A one-dimensional cluster A₃B₂ with contact forces

The real line holds three bosons A of mass 5 and two bosons B of mass 1. H = Σpᵢ²/2mᵢ + Σgᵢⱼδ(xᵢ − xⱼ) over ten pairs (ħ = 1), where g(AA) = −2, g(AB) = −1 and g(BB) = −3. Is A₃B₂ stable, and where is the bottom E of its spectrum?

Decimal bounds, including those on the margin of stability, are rounded outwards (lower ones down, upper ones up). Percentages come from the printed bounds.

A pair of reduced mass μ has the cusp exp(−κ|x|), with κ = −μg: κ(AA) = 2 × 5/2 = 5, κ(AB) = 1 × 5/6 = 5/6 and κ(BB) = 3 × 1/2 = 3/2. So A₂ is bound at −½ × 5 × 2 = −5, AB is bound at −½ × 5/6 × 1 = −5/12 and B₂ is bound at −½ × 3/2 × 3 = −9/4.

Hall–Post: the internal kinetic energy is the sum of the pairs' relative ones with weights (mᵢ + mⱼ)/17, and each weight divides that pair's energy. That gives E ≥ −3 × 5/(10/17) − 6 × (5/12)/(6/17) − (9/4)/(2/17) = −1241/24 ≥ −51.7084.

Barta: E is at least the least Hψ/ψ of any positive ψ. The product ψ of the ten cusps cancels every δ, and decays in each gap at the rate a = Σκ of the pairs spanning it. With vᵢ = −∂ᵢ ln ψ/mᵢ, the six orderings up to reflection have
ordering | a | v | Hψ/ψ = −Σ½mv² | probability
AAABB | 35/3, 40/3, 5, 4 | −7/3, −1/3, 5/3, 1, 4 | −245/18 − 5/18 − 125/18 − 1/2 − 8 = −88/3 | 0.4212
AABAB | 35/3, 40/3, 14, 4 | −7/3, −1/3, −2/3, 2, 4 | −245/18 − 5/18 − 2/9 − 10 − 8 = −289/9 | 0.1504
AABBA | 35/3, 40/3, 14, 35/3 | −7/3, −1/3, −2/3, 7/3, 7/3 | −245/18 − 5/18 − 2/9 − 49/18 − 245/18 = −274/9 | 0.0516
ABAAB | 35/3, 14, 14, 4 | −7/3, −7/3, 0, 2, 4 | −245/18 − 49/18 − 10 − 8 = −103/3 | 0.1433
ABABA | 35/3, 14, 14, 35/3 | −7/3, −7/3, 0, 7/3, 7/3 | −245/18 − 49/18 − 49/18 − 245/18 = −98/3 | 0.0246
BAAAB | 4, 14, 14, 4 | −4, −2, 0, 2, 4 | −8 − 10 − 10 − 8 = −36 | 0.2089
The least value, in BAAAB, proves E ≥ −36. The probabilities go as 1/Πa, halved for ABABA and BAAAB with no separate mirror image, and averaging with their unrounded values gives E ≤ −187614/5863 ≤ −31.9996.

The v need not be a gradient. Squaring ∂ᵢ + mᵢvᵢ proves E ≥ −max Σ½mv² whenever the separation speeds of two neighbours, before and after their exchange, add up to at least −2g: 4 for AA, 2 for AB and 6 for BB. The optimum rounds to this, with v reversed and negated in mirror images.
ordering | v | Σ½mv²
AAABB | −2.4, −0.4, 1.6, 1.46, 4.46 | 32.2116
AABAB | −2.37, −0.37, −0.16, 1.98, 4 | 32.1983
AABBA | −2.39, −0.39, −0.58, 2.42, 2.4 | 32.1569
ABAAB | −2.33, −1.82, −0.03, 1.97, 3.82 | 32.22915
ABABA | −2.34, −2.19, 0, 2.19, 2.34 | 32.1741
BAAAB | −3.49, −2, 0, 2, 3.49 | 32.1801
In AAABB, for instance, AA has 2 × 2 = 4, AB has −0.14 + 2.14 = 2 with AABAB and BB has 2 × 3 = 6. Hence E ≥ −32.22915.

For an upper bound, let the rate in a gap depend freely on the two groups that it separates: a = 11.8 for A–A₂B₂, 3.9 for B–A₃B, 13.6 for A₂–AB₂, 13.9 for AB–A₂B and 5.4 for B₂–A₃.
ordering | probability, rounded to sum to 1 | v | Σ½mv² | contacts Σga
AAABB | 0.3945 | −2.36, −0.36, 1.64, 1.5, 3.9 | 29.70 | −23.6 − 27.2 − 5.4 − 11.7 = −67.9
AABAB | 0.1533 | −2.36, −0.36, −0.3, 2, 3.9 | 31.90 | −23.6 − 13.6 − 13.9 − 3.9 = −55
AABBA | 0.0507 | −2.36, −0.36, −0.3, 2.1, 2.36 | 30.42 | −23.6 − 13.6 − 41.7 − 11.8 = −90.7
ABAAB | 0.1499 | −2.36, −2.1, 0, 2, 3.9 | 33.73 | −11.8 − 13.9 − 27.8 − 3.9 = −57.4
ABABA | 0.0248 | −2.36, −2.1, 0, 2.1, 2.36 | 32.26 | −11.8 − 13.9 − 13.9 − 11.8 = −51.4
BAAAB | 0.2268 | −3.9, −2, 0, 2, 3.9 | 35.21 | −3.9 − 27.8 − 27.8 − 3.9 = −63.4
The unrounded entries give E ≤ −32.0811, and sums of 3, 8 and 24 such functions, with identical particles told apart and then symmetrized, give −32.0990, −32.1361 and −32.1426 (4.7 s).

Against E ≤ −32.1426, relative gaps are 61% for Hall–Post, 12% for Barta and 0.18% for the unrounded v, whose bound is −32.2004 (20 ms). Uncertified, the optimum's multipliers (and the trial state) give probability 0.357 (0.375) to AAABB, 0.259 (0.243) to BAAAB and 0.155 (0.152) to ABAAB, the trial state's three likeliest orderings, while ⟨δ⟩ is 6.93 (6.93) for AA, 2.64 (2.63) for AB and 2.33 (2.29) for BB.

The same bound on the fragments gives thresholds of at least −23.4388 for B + A₃B, −89/4 for B₂ + A₃, at least −12.2885 for A + A₂B₂, at least −8.9075 for A₂ + AB₂ and at least −6.9797 for AB + A₂B. So A₃B₂ is stable, by at least 8.7038, or about 27% of |E|.